Lowest level of a hexomino with hard, attractive and free walls

· A B C
· D · ·
E F · ·

In the union of these 6 unit squares, a particle has the energy ∫|∇ψ|² + ∮αψ², so that ∂ψ/∂n + αψ = 0 on the boundary. Here α = 0 (free, or Neumann) along the left of AD; α = −1 along the left of E, the bottom of BC and the right of C; and α = ∞ (hard, ψ = 0) on every other wall. Bound the lowest eigenvalue λ, in the continuum, and decide its sign. How does λ respond to a change of one wall?

Bounds are rounded outwards (lower ones down, upper ones up). Gaps come from the printed numbers.

Along a straight run of squares, the energy per unit probability is at least the lowest level of an interval with the same length and end coefficients.

direction | runs | length | α at the ends | level ≥
along x | ABC | 3 | −1, 0 | −1.010
along x | D | 1 | 0, ∞ | 2.467
along x | EF | 2 | −1, ∞ | −0.917
along y | ADF | 3 | ∞, ∞ | 1.096
along y | B, C | 1 | −1, ∞ | 0
along y | E | 1 | ∞, ∞ | 9.869

No square's two runs are cheaper than B's, so slicing gives λ ≥ −1.01.

From above, try a piecewise bilinear ψ with these corner values:

 ·  0  0  0  0
 ·  0  0  5 15
 0  0  0  ·  ·
 0  0  0  ·  ·

Summed over A to F, ∫|∇ψ|² = (0 + 100 + 850 + 0 + 0 + 0)/6 = 475/3 and ∫ψ² = (0 + 100 + 1300 + 0 + 0 + 0)/36 = 350/9. The integral of ψ² is 575/3 where α = −1. So λ ≤ −6/7 ≤ −0.8571.

Hersch's method gives each shared edge its own number p, and adds p∫ψ² over that edge to the energy on one side and −p∫ψ² on the other, which changes nothing in total. Each square then separates into intervals with these Robin coefficients at their ends (α at walls), and λ is at least the lowest square's level. The table gives each interval's two coefficients and its ground state, with rounded constants and coordinates measured within the square, and adds up the exact levels, each rounded down.

square | x ends: ground state | y ends: ground state | level ≥
A | (0, −2.43): cosh(2.47x) | (1.87, ∞): sin(2.26(1−y)) | −6.078 + 5.115 = −0.963
B | (2.43, −1.1): sinh(0.973x + 0.42) | (−1, ∞): (1−y) | −0.948
C | (1.1, −1): sinh(0.985x + 1.4) | (−1, ∞): (1−y) | −0.970
D | (0, ∞): cos(πx/2) | (2.7, −1.87): sinh(1.85y + 0.84) | 2.467 − 3.434 = −0.967
E | (−1, −3.27): cosh(3.29x − 0.31) | (∞, ∞): sin(πy) | −10.806 + 9.869 = −0.937
F | (3.27, ∞): sin(2.49(1−x)) | (∞, −2.7): sinh(2.67y) | 6.203 − 7.153 = −0.950

Hence λ ≥ −0.970, set by C. Subdividing tightens this. Each row below uses the optimal p on its grid for the lower bound, and Rayleigh–Ritz with piecewise biquadratic functions for the upper one. The best trial state's kinetic energy is 4.18. Graded parts grow as 1:3:5:… from both ends.

parts per side | numbers p | functions | lower | upper | gap/kinetic energy | time
1 | 5 | 20 | −0.968 | −0.933 | 0.84% | 5 ms
2 equal | 34 | 90 | −0.964 | −0.940 | 0.57% | 9 ms
4 graded | 164 | 374 | −0.957 | −0.945 | 0.29% | 20 ms
8 graded | 712 | 1518 | −0.9524 | −0.9478 | 0.11% | 70 ms
16 graded | 2960 | 6110 | −0.9506 | −0.9486 | 0.048% | 0.4 s

The attraction pulls λ below zero, which the bilinear trial state is the first to prove.

With a single wall changed, the same two methods give these enclosures of λ, for seven of the eight walls.

wall | α | lower | upper
left of AD | 0 → ∞ | −0.9505 | −0.9478
bottom of BC | −1 → 0 | 1.505 | 1.510
left of E | −1 → 0 | −0.9512 | −0.9484
right of C | −1 → 0 | 0.481 | 0.494
bottom of EF | ∞ → 0 | −0.9512 | −0.9484
top of E | ∞ → 0 | −0.9512 | −0.9484
right of DF | ∞ → 0 | −0.9652 | −0.9649